Handy–Bessis bounds for the potential −1/r − r + 0.1r⁴ (three dimensions, ℓ = 0)

A particle in three dimensions has H = ½p² + V(r), with V = −1/r − r + 0.1r⁴ and ħ = m = 1. Its angular momentum is ℓ = 0. Bound the lowest level of this sector, E₀.

Bounds, including derived ones, are rounded outwards (lower ones down, upper ones up). Widths come from the printed numbers.

The reduced radial function u obeys −0.5u″ + Uu = Eu, with U = V, and vanishes at the origin like r. The lowest state has no node, so μₜ = ∫rᵗ Gu dr, with G = r, are the moments of a positive measure. For a test function Gh, (H − E)Gh = GR with
  R = −0.5h″ − r⁻¹h′ + (0.1r⁴ − r − r⁻¹ − E)h.
At E = E₀, ∫GRu dr = 0. Taking h = rᵗ gives
  0.1μₜ₊₄ − μₜ₊₁ − Eμₜ − μₜ₋₁ − 0.5t(t + 1)μₜ₋₂ = 0
With μ₀ = 1, in terms of E, μ₁, μ₋₁, μ₂ and μ₃,
  μ₄ = 10E + 10μ₁ + 10μ₋₁
  μ₅ = 10 + 10Eμ₁ + 10μ₋₁ + 10μ₂
  μ₆ = 30 + 10μ₁ + 10Eμ₂ + 10μ₃
  μ₇ = 100E + 160μ₁ + 100μ₋₁ + 10μ₂ + 10Eμ₃

Their Hankel matrix must be positive, also when weighted by r⁻¹. For instance,
  μ₂μ₄ − μ₃² = 10Eμ₂ + 10μ₁μ₂ + 10μ₂μ₋₁ − μ₃² ≥ 0
  μ₃μ₅ − μ₄² = −100E² − 200Eμ₁ + 10μ₃ − 200Eμ₋₁ − 100μ₁² + 10Eμ₁μ₃ − 200μ₁μ₋₁ + 10μ₂μ₃ + 10μ₃μ₋₁ − 100μ₋₁² ≥ 0
Where that fails, some h has R > 0, which the integral above forbids at E₀. At E = −1.5,
  h = r⁴ − 8r³ + 30r² − 65r + 64
  h′ = 4r³ − 24r² + 60r − 65
  h″ = 12r² − 48r + 60
  R = 0.1r⁸ − 0.8r⁷ + 3r⁶ − 7.5r⁵ + 15.9r⁴ − 43r³ + 108r² − 143.5r + 71 + r⁻¹
R is positive for r > 0, with minimum 0.86 at r ≈ 1.44. As h > 0 too, the local energy E + R/h exceeds E, and E₀ > −1.5 (Barta).
At E = −0.9,
  h = r⁴ − 100r² + 516r − 697
  h′ = 4r³ − 200r + 516
  h″ = 12r² − 200
  R = 0.1r⁸ − 10r⁶ + 50.6r⁵ − 68.8r⁴ + 99r³ − 616r² + 1261.4r − 843.3 + 181r⁻¹
R is positive for r > 0, with minimum 0.72 at r ≈ 2.08. Here h changes sign at r ≈ 2.42. Kept only where h < 0, so that hR < 0, the test function is a trial state of energy below E, so E₀ < −0.9.
The table has the best bounds found as more moments are used, each with an exactly checked h. Diagonalization guides the search for E. The interval's width is relative to the first excitation energy in this sector, E₁ − E₀ ≈ 1.97.

moments up to | matrix size | E₀ | width | seconds
r⁴ | 3 | none | — | 0.02
r⁶ | 4 | ≥ −3.00 | — | 0.03
r⁸ | 5 | [−1.39, −1.00] | 0.20 | 0.03
r¹⁰ | 6 | [−1.173, −1.10] | 0.037 | 0.03
r¹² | 7 | [−1.163, −1.147] | 0.0081 | 0.04
r¹⁴ | 8 | [−1.1548, −1.1515] | 0.0017 | 0.05
r¹⁶ | 9 | [−1.15413, −1.15345] | 3.5×10⁻⁴ | 0.08
r²⁰ | 11 | [−1.153698, −1.153667] | 1.6×10⁻⁵ | 0.1
r²⁴ | 13 | [−1.1536758, −1.15367454] | 6.4×10⁻⁷ | 0.2
r²⁸ | 15 | [−1.15367481, −1.15367476] | 2.5×10⁻⁸ | 0.3

With moments up to r¹⁰: without the matrix weighted by r⁻¹, only E₀ ≥ −1.186 is found. Any positive factor may multiply both the measure and the test function, which changes the recursion. With moments up to r¹⁰, and factors scaled to the diagonalized state's size:

factor | E₀ | width
exp(−0.5r) | [−1.202, −1.135] | 0.034
exp(−1.4r) | [−1.182, −1.104] | 0.040
exp(−3r) | [−1.25, −1.129] | 0.061
exp(−0.2r²) | [−1.169, −1.145] | 0.012
exp(−0.5r²) | [−1.1570, −1.135] | 0.011
exp(−1.3r²) | [−6.69, −0.99] | 2.9

With the factor exp(−0.5r²),
  R = −0.5h″ + (r − r⁻¹)h′ + (0.1r⁴ − 0.5r² − r + 1.5 − r⁻¹ − E)h
  0.1μₜ₊₄ − 0.5μₜ₊₂ − μₜ₊₁ + [0.5(2t + 3) − E]μₜ − μₜ₋₁ − 0.5t(t + 1)μₜ₋₂ = 0
At E = −1.158,
  h = r⁶ − 8.5r⁵ + 29r⁴ − 60.5r³ + 90.7r² − 78.46r + 78.3
  h′ = 6r⁵ − 42.5r⁴ + 116r³ − 181.5r² + 181.4r − 78.46
  h″ = 30r⁴ − 170r³ + 348r² − 363r + 181.4
  R = 0.1r¹⁰ − 0.85r⁹ + 2.4r⁸ − 2.8r⁷ + 11.728r⁶ − 72.689r⁵ + 203.562r⁴ − 295.279r³ + 232.2906r² − 93.00668r + 14.4814 + 0.16r⁻¹
R is positive for r > 0, with minimum 0.018 at r ≈ 0.586. Also h > 0, so E₀ > −1.158.
At E = −1.12,
  h = r⁴ + 200r³ − 860r² + 1070r − 1500
  h′ = 4r³ + 600r² − 1720r + 1070
  h″ = 12r² + 1200r − 1720
  R = 0.1r⁸ + 20r⁷ − 86.5r⁶ + 6r⁵ + 86.62r⁴ + 1448r³ − 4503.2r² + 5033.4r − 2420 + 430r⁻¹
R is positive for r > 0, with minimum 3.3 at r ≈ 1.27. Here h changes sign at r ≈ 3.31, so E₀ < −1.12.

moments up to | E₀ with this factor | width | seconds
r⁴ | none | — | 0.02
r⁶ | [−1.91, −0.71] | 0.61 | 0.04
r⁸ | [−1.23, −1.127] | 0.052 | 0.05
r¹⁰ | [−1.1570, −1.135] | 0.011 | 0.06
r¹² | [−1.1550, −1.1522] | 0.0014 | 0.07
r¹⁴ | [−1.15378, −1.15359] | 9.6×10⁻⁵ | 0.08
r¹⁶ | [−1.153684, −1.153636] | 2.4×10⁻⁵ | 0.09
r²⁰ | [−1.15367489, −1.1536741] | 4.0×10⁻⁷ | 0.1
r²⁴ | [−1.15367478, −1.15367476] | 1.0×10⁻⁸ | 0.2

E₀ is concave in the coefficient of r⁴ in V, with slope ⟨r⁴⟩. The same method gives E₀ ≥ −1.192767 at 0.09 and E₀ ≥ −1.117925 at 0.11. The chords to E₀ ≤ −1.15367476 at 0.1 put ⟨r⁴⟩ in [3.57, 3.91], and diagonalization gives 3.73.

Let E* be the lowest level for ℓ = 1. With test functions r² exp(−0.5r²) h,
  R = −0.5h″ + (r − 2r⁻¹)h′ + (0.1r⁴ − 0.5r² − r + 2.5 − r⁻¹ − E)h
  0.1μₜ₊₄ − 0.5μₜ₊₂ − μₜ₊₁ + [0.5(2t + 5) − E]μₜ − μₜ₋₁ − 0.5t(t + 3)μₜ₋₂ = 0
  μ₄ = −25 + 10E + 10μ₁ + 10μ₋₁ + 5μ₂
  μ₅ = 10 − 35μ₁ + 10Eμ₁ + 20μ₋₁ + 10μ₂ + 5μ₃
  μ₆ = −75 + 50E + 60μ₁ + 50μ₋₁ − 20μ₂ + 10Eμ₂ + 10μ₃
At E = −0.23,
  h = r⁴ − 10r³ + 30r² − 30r + 40
  h′ = 4r³ − 30r² + 60r − 30
  h″ = 12r² − 60r + 60
  R = 0.1r⁸ − r⁷ + 2.5r⁶ + r⁵ + 5.73r⁴ − 73.3r³ + 147.9r² − 91.9r − 10.8 + 20r⁻¹
R is positive for r > 0, with minimum 0.22 at r ≈ 0.973. Also h > 0, so E* > −0.23.
At E = −0.12,
  h = r⁴ + 40r³ − 154r² + 143r − 310
  h′ = 4r³ + 120r² − 308r + 143
  h″ = 12r² + 240r − 308
  R = 0.1r⁸ + 4r⁷ − 15.9r⁶ − 6.7r⁵ + 12.62r⁴ + 306.3r³ − 753.48r² + 621.66r − 185.2 + 24r⁻¹
R is positive for r > 0, with minimum 1.3 at r ≈ 1.28. Here h changes sign at r ≈ 3.23, so E* < −0.12.
Moments up to r²⁴ put E* in [−0.15543564, −0.15543561], and E* − E₀ in [0.99823912, 0.99823917].